Bottom of the lowest band, from local energies, in a face-centred cubic lattice with space group Fm3̄c

A particle in the infinite continuum has H = −∇² + V, where

V = 12 C₁
C₁ = cos 5x cos 3y cos z − cos 5x cos y cos 3z + cyclic

Lengths are in units of a/2π and energies of (2πħ/a)²/2m, for a cube of side a. Reciprocal vectors G = (h, j, l) have integer entries that are all even or all odd, and |G|² = h² + j² + l². Bound the least energy E₀, which is measured from V's mean. “+ cyclic” adds the two images, under x → y → z → x, of all the terms before it in its sum.

Bounds and percentage ranges are rounded outwards (lower limits down, upper ones up). Percentages come from the printed numbers.

Term by term V ≥ −(12×6) = −72, and subdividing the cell proves V ≥ v = −35.7. To improve on E₀ ≥ −35.7, write H = (∇ + ∇S)†·(∇ + ∇S) + ε, with S real and periodic. Here ε = V + ∇²S − |∇S|² is the local energy of exp(−S). The first term is nonnegative and annihilates exp(−S), so min ε ≤ E₀ ≤ max ε (Barta).

Build S from C₁. Each symmetrized wave C below has −∇²C = tC, so its coefficient in ∇Cᵢ·∇Cⱼ is that in CᵢCⱼ times (tᵢ + tⱼ − t)/2.

wave | t | size at most
C₁ | 35 | 6
C₂ = cos 2x + cos 2y + cos 2z | 4 | 3
C₃ = cos(2x + 2y) + cos(2x − 2y) + cyclic | 8 | 6
C₄ = cos 2x cos 2y cos 2z | 12 | 1
C₅ = cos 4x cos 2y + cos 4x cos 2z + cyclic | 20 | 6
C₆ = cos 4x cos 2y cos 2z + cyclic | 24 | 3
C₇ = cos(4x + 4y) + cos(4x − 4y) + cyclic | 32 | 6
C₈ = cos 6x + cos 6y + cos 6z | 36 | 3
C₉ = cos 4x cos 4y cos 2z + cyclic | 36 | 3
C₁₀ = cos 6x cos 2y + cos 6x cos 2z + cyclic | 40 | 6
C₁₁ = cos 6x cos 2y cos 2z + cyclic | 44 | 3
C₁₂ = cos 6x cos 4y + cos 6x cos 4z + cyclic | 52 | 6
C₁₃ = cos 6x cos 4y cos 2z + cos 6x cos 2y cos 4z + cyclic | 56 | 6
C₁₄ = cos 8x cos 2y + cos 8x cos 2z + cyclic | 68 | 6
C₁₅ = cos 6x cos 4y cos 4z + cyclic | 68 | 3
C₁₆ = cos 8x cos 2y cos 2z + cyclic | 72 | 3
C₁₇ = cos(6x + 6y) + cos(6x − 6y) + cyclic | 72 | 6
C₁₈ = cos 8x cos 4y cos 2z + cos 8x cos 2y cos 4z + cyclic | 84 | 6
C₁₉ = cos 6x cos 6y cos 4z + cyclic | 88 | 3
C₂₀ = cos 8x cos 4y cos 4z + cyclic | 96 | 3
C₂₁ = cos 10x + cos 10y + cos 10z | 100 | 3
C₂₂ = cos 10x cos 2y + cos 10x cos 2z + cyclic | 104 | 6
C₂₃ = cos 8x cos 6y cos 2z + cos 8x cos 2y cos 6z + cyclic | 104 | 6
C₂₄ = cos 10x cos 2y cos 2z + cyclic | 108 | 3
C₂₅ = cos 6x cos 6y cos 6z | 108 | 1
C₂₆ = cos 8x cos 6y cos 4z + cos 8x cos 4y cos 6z + cyclic | 116 | 6
C₂₇ = cos 10x cos 4y cos 2z + cos 10x cos 2y cos 4z + cyclic | 120 | 6
C₂₈ = cos(8x + 8y) + cos(8x − 8y) + cyclic | 128 | 6
C₂₉ = cos 10x cos 4y cos 4z + cyclic | 132 | 3
C₃₀ = cos 8x cos 8y cos 2z + cyclic | 132 | 3
C₃₁ = cos 10x cos 6y + cos 10x cos 6z + cyclic | 136 | 6
C₃₂ = cos 10x cos 6y cos 2z + cos 10x cos 2y cos 6z + cyclic | 140 | 6

C₁² = 3/4 + (1/4) C₂ − (1/4) C₃ − (3/4) C₄ − (1/4) C₅ + (1/2) C₆ − (1/4) C₇ + (1/4) C₈ + (1/2) C₉ + (1/8) C₁₀ + (1/2) C₁₁ − (1/4) C₁₂ + (1/4) C₁₃ − (1/4) C₁₄ − (1/4) C₁₅ − (1/2) C₁₆ − (1/8) C₁₇ + (1/4) C₁₈ − (1/2) C₁₉ + (1/2) C₂₀ + (1/4) C₂₁ + (1/8) C₂₂ + (1/4) C₂₃ − (1/4) C₂₄ − (3/4) C₂₅ + (1/4) C₂₆ − (1/4) C₂₇ − (1/8) C₂₈ − (1/4) C₂₉ − (1/4) C₃₀ + (1/8) C₃₁ + (1/8) C₃₂, so |∇C₁|² = 105/4 + (33/4) C₂ − (31/4) C₃ − (87/4) C₄ − (25/4) C₅ + (23/2) C₆ − (19/4) C₇ + (17/4) C₈ + (17/2) C₉ + (15/8) C₁₀ + (13/2) C₁₁ − (9/4) C₁₂ + (7/4) C₁₃ − (1/4) C₁₄ − (1/4) C₁₅ + (1/2) C₁₆ + (1/8) C₁₇ − (7/4) C₁₈ + (9/2) C₁₉ − (13/2) C₂₀ − (15/4) C₂₁ − (17/8) C₂₂ − (17/4) C₂₃ + (19/4) C₂₄ + (57/4) C₂₅ − (23/4) C₂₆ + (25/4) C₂₇ + (29/8) C₂₈ + (31/4) C₂₉ + (31/4) C₃₀ − (33/8) C₃₁ − (35/8) C₃₂

For S = s₁C₁, ε has mean −26.25 s₁², and its terms include C₁ times 12 − 35 s₁.

The coefficient 12/35 would make ∇²S cancel V. Tuned for a term-by-term estimate, S = 0.17 C₁ gives
ε = −0.758625 + 6.05 C₁ − 0.238425 C₂ + 0.223975 C₃ + 0.628575 C₄ + 0.180625 C₅ − 0.33235 C₆ + 0.137275 C₇ − 0.122825 C₈ − 0.24565 C₉ − 0.0541875 C₁₀ − 0.18785 C₁₁ + 0.065025 C₁₂ − 0.050575 C₁₃ + 0.007225 C₁₄ + 0.007225 C₁₅ − 0.01445 C₁₆ − 0.0036125 C₁₇ + 0.050575 C₁₈ − 0.13005 C₁₉ + 0.18785 C₂₀ + 0.108375 C₂₁ + 0.0614125 C₂₂ + 0.122825 C₂₃ − 0.137275 C₂₄ − 0.411825 C₂₅ + 0.166175 C₂₆ − 0.180625 C₂₇ − 0.1047625 C₂₈ − 0.223975 C₂₉ − 0.223975 C₃₀ + 0.1192125 C₃₁ + 0.1264375 C₃₂.
The waves add up to at most 53.749 in size, so E₀ ≥ −54.51, which is no better than v.

Tuned for the true minimum, S = 0.24 C₁ gives
ε = −1.512 + 3.6 C₁ − 0.4752 C₂ + 0.4464 C₃ + 1.2528 C₄ + 0.36 C₅ − 0.6624 C₆ + 0.2736 C₇ − 0.2448 C₈ − 0.4896 C₉ − 0.108 C₁₀ − 0.3744 C₁₁ + 0.1296 C₁₂ − 0.1008 C₁₃ + 0.0144 C₁₄ + 0.0144 C₁₅ − 0.0288 C₁₆ − 0.0072 C₁₇ + 0.1008 C₁₈ − 0.2592 C₁₉ + 0.3744 C₂₀ + 0.216 C₂₁ + 0.1224 C₂₂ + 0.2448 C₂₃ − 0.2736 C₂₄ − 0.8208 C₂₅ + 0.3312 C₂₆ − 0.36 C₂₇ − 0.2088 C₂₈ − 0.4464 C₂₉ − 0.4464 C₃₀ + 0.2376 C₃₁ + 0.252 C₃₂.
Subdivision proves −12.48 ≤ ε ≤ 10.8 everywhere.

Since min ε is concave in S, it can be maximized numerically, and then proved by subdivision. The listed waves join S in order of their terms' sizes in the last ε above. The shortfall is measured from the upper end of −4.09 ≤ E₀ ≤ −4.08, which Ritz's method and a Schur complement give in 570 fully symmetric functions (the ground state is positive, so it has that symmetry).

waves in S | rounded coefficient of C₁ | E₀ ≥ | relative shortfall | time
C₁ | 0.24 | −12.48 | 206% | 0.7 s
+ C₃, C₅ | 0.25 | −10.31 | 153% | 0.7 s
+ C₆, C₂₆, C₂₇ | 0.28 | −9.49 | 133% | 1.4 s
+ C₂, C₇, C₉, C₂₃, C₃₂ | 0.29 | −7.78 | 91% | 1.4 s
+ C₄, C₈, C₁₀, C₁₁, C₁₂, C₁₃, C₁₄, C₁₅, C₁₆, C₁₇, C₁₈, C₁₉, C₂₀, C₂₁, C₂₂, C₂₄, C₂₅, C₂₈, C₂₉, C₃₀, C₃₁ | 0.31 | −5.82 | 43% | 3.0 s

Second-order perturbation theory gives −12²×(3/4)/35 ≈ −3.086, which is provably too high, by 24% to 25% of |E₀|.

Scale V by λ, and compare the first row's bound and relative shortfall with those of the Schur complement on the 9 functions of least t, which lowers λV among the rest to a floor proved afresh for each λ. Barta's bounds use the unrounded coefficients.

λ | E₀ at most | floor of λV | rounded coefficient in S | Barta | Schur
0.25 | −0.19760 | −8.93 | 0.081 | −1.136 (475%) | −0.19789 (0.15%)
1 | −4.08 | −35.7 | 0.24 | −12.48 (206%) | −5.38 (32%)
4 | −64.2 | −143 | 0.56 | −86.1 (34%) | −119.6 (86%)

Barta's bound is the higher only at λ = 4.